The best order of 7 unequal parallel dipoles in a linear harmonic trap

7 classical particles move on the x axis: 4 of kind A (moment q = 2, trap energy x² + 0.2x), 2 of kind B (moment q = 3, trap energy 1.5x² − 1.5x) and 1 of kind C (moment q = 4, trap energy 2x² − 0.4x). A pair at distance r adds qq′/r³. Find the order in the ground state, and enclose its energy E₀.

Bounds, including the cost of other orders, are rounded outwards (lower ones down, upper ones up), and the closest rival's energy down and its slack up. Percentages come from the printed bounds.

In a fixed order each pair energy is convex in x′ − x, so it lies above its tangent at trial positions, a constant force 3qq′/r⁴. The particles then decouple. With G the net force on one from the others and the linear term, minimizing kx²/2 − Gx, where k = q, gives E ≥ E_trial − Σ (kx − G)²/(2k) for that whole order. Take AAAACBB at −3.68, −2.51, −1.47, −0.48, 0.68, 2.01, 3.37. For each later particle, a row gives the distance, the pair energy and the force on that particle.
A₁ | 1.17, 2.4975, 6.404 | 2.21, 0.3706, 0.503 | 3.2, 0.1221, 0.114 | 4.36, 0.0965, 0.066 | 5.69, 0.0326, 0.017 | 7.05, 0.0171, 0.007
A₂ | 1.04, 3.556, 10.258 | 2.03, 0.4782, 0.707 | 3.19, 0.2464, 0.232 | 4.52, 0.065, 0.043 | 5.88, 0.0295, 0.015
A₃ | 0.99, 4.1224, 12.492 | 2.15, 0.805, 1.123 | 3.48, 0.1424, 0.123 | 4.84, 0.0529, 0.033
A₄ | 1.16, 5.1253, 13.255 | 2.49, 0.3886, 0.468 | 3.85, 0.1051, 0.082
C₅ | 1.33, 5.1007, 11.505 | 2.69, 0.6165, 0.688
B₆ | 1.36, 3.5779, 7.892
particle | G | kx | slack
A₁ | −7.311 | −7.36 | 0.00060
A₂ | −5.051 | −5.02 | 0.00024
A₃ | −3.21 | −2.94 | 0.018
A₄ | −0.692 | −0.96 | 0.018
C₅ | 2.883 | 2.72 | 0.0033
B₆ | 5.764 | 6.03 | 0.012
B₇ | 10.217 | 10.11 | 0.0019
The rows' pair energies sum to 3.1364 + 4.3751 + 5.1227 + 5.619 + 5.7172 + 3.5779, and the trap adds 36.2841. The minimum for AAAACBB is therefore in [63.778, 63.833].

trial for AAAACBB | lower | upper | gap/E₀
equal spacing 1.2 from −3.9, matched to the equilibrium | 34 | 67 | 52%
equilibrium rounded to 0.1 | 58.9 | 64.0 | 8.0%
equilibrium rounded to 0.01 | 63.778 | 63.833 | 0.086%
equilibrium rounded to 0.001 | 63.8290 | 63.8311 | 0.0033%

The closest rival, AAACABB, taken at −3.618, −2.444, −1.394, −0.215, 0.945, 2.07, 3.424, has the unbalanced forces −0.003, 0.011, −0.029, 0.051, −0.029, 0.0002, −0.001, so it can't go below its energy less its slack, 64.059 − 0.001 = 64.058. Certifying all 105 orders at their equilibria, in interval arithmetic, took 0.2 s. The table has the lowest 14 and the highest two.
rank | order | spacings | E, at least
1 | AAAACBB | 1.17, 1.04, 0.99, 1.16, 1.33, 1.36 | 63.8310
2 | AAACABB | 1.17, 1.05, 1.18, 1.16, 1.13, 1.35 | 64.059
3 | AAACBAB | 1.18, 1.05, 1.18, 1.28, 1.12, 1.24 | 65.05
4 | AAACBBA | 1.18, 1.05, 1.19, 1.29, 1.24, 1.27 | 65.37
5 | AACAABB | 1.19, 1.24, 1.14, 0.98, 1.11, 1.35 | 65.46
6 | AACABAB | 1.19, 1.25, 1.15, 1.08, 1.11, 1.23 | 66.28
7 | AAAABCB | 1.17, 1.04, 0.99, 1.08, 1.27, 1.46 | 66.32
8 | AACABBA | 1.19, 1.25, 1.16, 1.09, 1.23, 1.27 | 66.56
9 | AAABCAB | 1.17, 1.05, 1.10, 1.25, 1.20, 1.24 | 66.87
10 | AAABCBA | 1.18, 1.05, 1.11, 1.25, 1.33, 1.28 | 67.28
11 | AACBAAB | 1.19, 1.25, 1.27, 1.06, 1.01, 1.23 | 67.76
12 | AAABACB | 1.17, 1.04, 1.09, 1.06, 1.16, 1.46 | 67.78
13 | AACBABA | 1.19, 1.25, 1.27, 1.07, 1.12, 1.26 | 67.96
14 | ACAAABB | 1.40, 1.16, 0.96, 0.97, 1.11, 1.34 | 68.00
104 | BABAAAC | 1.17, 1.09, 1.02, 0.93, 0.96, 1.22 | 83.79
105 | BBAAAAC | 1.28, 1.04, 0.93, 0.93, 0.96, 1.22 | 86.26
The first equilibrium's energy is at most 63.8311. So 63.8310 ≤ E₀ ≤ 63.8311, and the ground state is AAAACBB. Any other order costs at least 0.22 more, about 0.34% of E₀.